Sharing out the kinetic energy in He₂H⁴⁺ as a bent triatomic

Nuclei 1–3, of charges 2, 1, 2, are fixed in the xy plane with R₁₂ = 1, R₂₃ = 1.5 and an angle of 150° at 2, which the x axis bisects. An electron in ℝ³, at distances r₁, r₂, r₃ from them, has H = −½Δ − 2/r₁ − 1/r₂ − 2/r₃ in atomic units. How well do fragments of fewer than 3 nuclei bound its ground energy E from below?

Bounds are rounded outwards (lower ones down, upper ones up). Gaps, and the percentages of them closed, come from the printed bounds.

The point group is Cs, and no two sites are equivalent. The distances are
site | to 1 | to 2 | to 3
1 | 0 | 1 | 2.42
2 | 1 | 0 | 1.5
3 | 2.42 | 1.5 | 0

If H is an average of Hamiltonians with charges on fewer sites, E is at least the average of their ground energies, since H's ground state is a trial state for each of these fragments. Single atoms do best with charge 5 each and the weights 2/5, 1/5 and 2/5, which gives E ≥ −12.5. For more sites, a search with linear programs picks weights, and charges in steps of 0.5. Pairs are certified in spheroidal coordinates.

With nearest-neighbour pairs:
−½Δ − 4/r₁ ≥ −8, weight 1/2
−½Δ − 2/r₂ − 4/r₃ (sites 1.5 apart) ≥ −9.342, weight 1/2
The charges add up: (1/2)(4) = 2 on {1}; (1/2)(2) = 1 on {2}; (1/2)(4) = 2 on {3}. So E ≥ −(1/2)(8) − (1/2)(9.342) ≥ −8.671.

With all pairs:
−½Δ − 2.5/r₁ − 2.5/r₂ (sites 1 apart) ≥ −6.212, weight 1/5
−½Δ − 2.5/r₁ − 2.5/r₃ (sites 2.42 apart) ≥ −4.232, weight 3/5
−½Δ − 2.5/r₂ − 2.5/r₃ (sites 1.5 apart) ≥ −5.124, weight 1/5
The charges add up: (1/5)(2.5) + (3/5)(2.5) = 2 on {1}; (1/5)(2.5) + (1/5)(2.5) = 1 on {2}; (3/5)(2.5) + (1/5)(2.5) = 2 on {3}. So E ≥ −(1/5)(6.212) − (3/5)(4.232) − (1/5)(5.124) ≥ −4.807.

All 3 nuclei together, with 12 Sturmian shells each, give −4.013 ≤ E ≤ −3.991 in 1.2 s. Gaps are measured from −3.991.
fragments | site sets tried | lower | gap/(−E) | previous gap closed | added time
atoms | 3 | −12.5 | 213% | – | –
nearest-neighbour pairs | 2 | −8.671 | 117% | 45% | 0.3 s
all pairs | 3 | −4.807 | 20% | 83% | 70 ms

By weight, the chosen pairs are 1.95 apart, against 1.64 over all 3 pairs. Searching again without one pair takes −4.807 to −8.671 for {1,3}, −5.355 for {1,2} and −5.355 for {2,3}. The pair bound lets each fragment choose its own state, with these uncertified moments:
state | ⟨−½Δ⟩ | ⟨1/r⟩ at 1 | ⟨1/r⟩ at 2 | ⟨1/r⟩ at 3
{1,2}, charges 2.5, 2.5 | 3.26 | 1.89 | 1.89 | –
{1,3}, charges 2.5, 2.5 | 2.87 | 1.42 | – | 1.42
{2,3}, charges 2.5, 2.5 | 2.76 | – | 1.58 | 1.58
all 3 | 1.9 | 1.66 | 1.25 | 0.652
On average they pay 2.93 of kinetic energy for 7.74 of attraction, where the real state pays 1.9 for 5.9.

The nuclei repel by at least 4.987, so the −4.807 from all pairs, unlike the atoms' bound, puts this geometry above −2, the energy of He⁺ and 2 distant bare nuclei.